Lower bounds from spin-reflection positivity for a 15-site piece of the square lattice in the attractive Hubbard model

The sites, with one orbital each, lie on a square grid:

     1
 2   3   4   5
 6   7   8   9  10  11
        12  13  14  15

The 20 nearest-neighbour bonds are 2–3–4–5, 6–7–8–9–10–11, 12–13–14–15, 1–3, 2–6, 3–7, 4–8, 5–9, 8–12, 9–13, 10–14 and 11–15. The Hamiltonian is H = −Σ tᵢⱼhᵢⱼ + U Σ nᵢ↑nᵢ↓, where hᵢⱼ = Σσ (c†ᵢσ cⱼσ + h.c.) hops along a bond. The hopping tᵢⱼ is 2 on 10–14, and 1 on the other bonds, with U = −6.

E(N) is the lowest energy of this finite lattice model with N electrons. We certify E(4) and its even neighbours.

Bounds are rounded outwards (lower ones down, upper ones up), unless marked ≈. Differences and percentages come from the printed numbers.

Every multiplet of 4 electrons has a state with two of each spin. Its amplitudes form a 105×105 matrix W, indexed by the up and down occupations a and b. H acts as L(W) = TW + WT + D∘W, where T is the one-body operator for two spinless fermions, ∘ multiplies entries and D(a, b) = −6a·b. So D is minus a Gram matrix.

Replacing a Hermitian W by |W| can't raise that term and changes no other, so some lowest state has W₀ ⪰ 0 (Lieb). If W ≻ 0 and L(W) ⪰ eW, then E(4) tr(W₀W) = tr(W₀L(W)) ≥ e tr(W₀W). This matrix form of Barta's bound needs only 105×105 factorizations for 11,025 amplitudes. The one-electron levels are ±3.219, ±2.641, ±1.809, ±1.146, ±0.730, ±0.694, ±0.250 and 0. W = 1 has L(W) = 2T − 12, so the lowest two give e ≈ 2×(−5.860) − 12 = −23.720. The best determinant found gives −15.50217 and a converged Lanczos vector −16.82827. Errors below are measured from the latter, as shares of the correlation energy between the two, 1.32610.

The matrix exp(−βT) is a number-projected BCS state, and multiplying its entries by exp(−gD), a Gutzwiller factor, keeps it positive. With tr W² = 1 and δ = 10⁻⁷ added to the diagonal, the largest e and the Rayleigh quotient bracket E(4) (a dash is below −100):

β | g = 0 | g = 0.05 | g = 0.1 | g = 0.2 | g = 0.3
0.15 | [−19.9, −14.5] | [−20.6, −14.0] | [−21.2, −13.6] | [−22.2, −12.9] | [−22.9, −12.5]
0.3 | [−23.0, −15.6] | [−18.6, −15.3] | [−19.5, −14.8] | [−20.9, −13.7] | [−22.0, −13.0]
0.4 | [−42, −15.7] | [−17.75, −15.7] | [−18.6, −15.3] | [−20.2, −14.2] | [−21.5, −13.3]
0.7 | [–, −15.3] | [−29, −16.07] | [−17.78, −16.22] | [−18.8, −15.3] | [−20.4, −14.1]
1.5 | [–, −14.3] | [−40, −15.4] | [−24.4, −16.21] | [−19.4, −16.16] | [−19.6, −14.9]
3 | [–, −14.0] | [−50, −15.0] | [−33, −15.87] | [−25.9, −16.13] | [−25.2, −15.0]

The best lower bound here, at β = 0.4 and g = 0.05, errs by 70%, and the best upper bound, at β = 0.7 and g = 0.1, by 46%. Lanczos vectors grown from W = 1 needn't be positive, so δ is tuned for their lower bounds.

steps | least eigenvalue of W | δ | E(4) ≥ | error | E(4) ≤ | error
4 | −0.01 | 0.1 | −18.41 | 119% | −15.914 | 69%
8 | −0.03 | 0.1 | −20.09 | 246% | −16.740 | 6.7%
12 | −0.005 | 0.03 | −20.01 | 240% | −16.8233 | 0.37%
16 | −3×10⁻⁴ | 0.001 | −17.71 | 66% | −16.82806 | 0.016%
24 | 2×10⁻⁶ | 10⁻⁴ | −17.14 | 24% | −16.82826 | 0.00075%
32 | 9×10⁻⁶ | 10⁻⁵ | −16.97 | 11% | −16.82826 | 0.00075%

After 80 Lanczos steps, W's eigenvalues begin 0.764, 0.369, 0.262, 0.226 and 0.190. With δ = 10⁻⁹ it proves −16.82828 ≤ E(4) ≤ −16.82827, in 0.08 s. Other sectors go the same way.

N | size of W | free electrons | E(N) ≥ | E(N) ≤ | E(N) − E(N − 2)
2 | 15 | −6.438 | −8.8581 | −8.8580 | –
4 | 105 | −11.720 | −16.8283 | −16.8282 | [−7.9703, −7.9701]
6 | 455 | −15.338 | −24.1828 | −24.1827 | [−7.3546, −7.3544]
8 | 1365 | −17.630 | −30.9774 | −30.9773 | [−6.7947, −6.7945]

So at N = 4 the next pair costs 0.6155 to 0.6159 more than the last, against 1.664 for free electrons.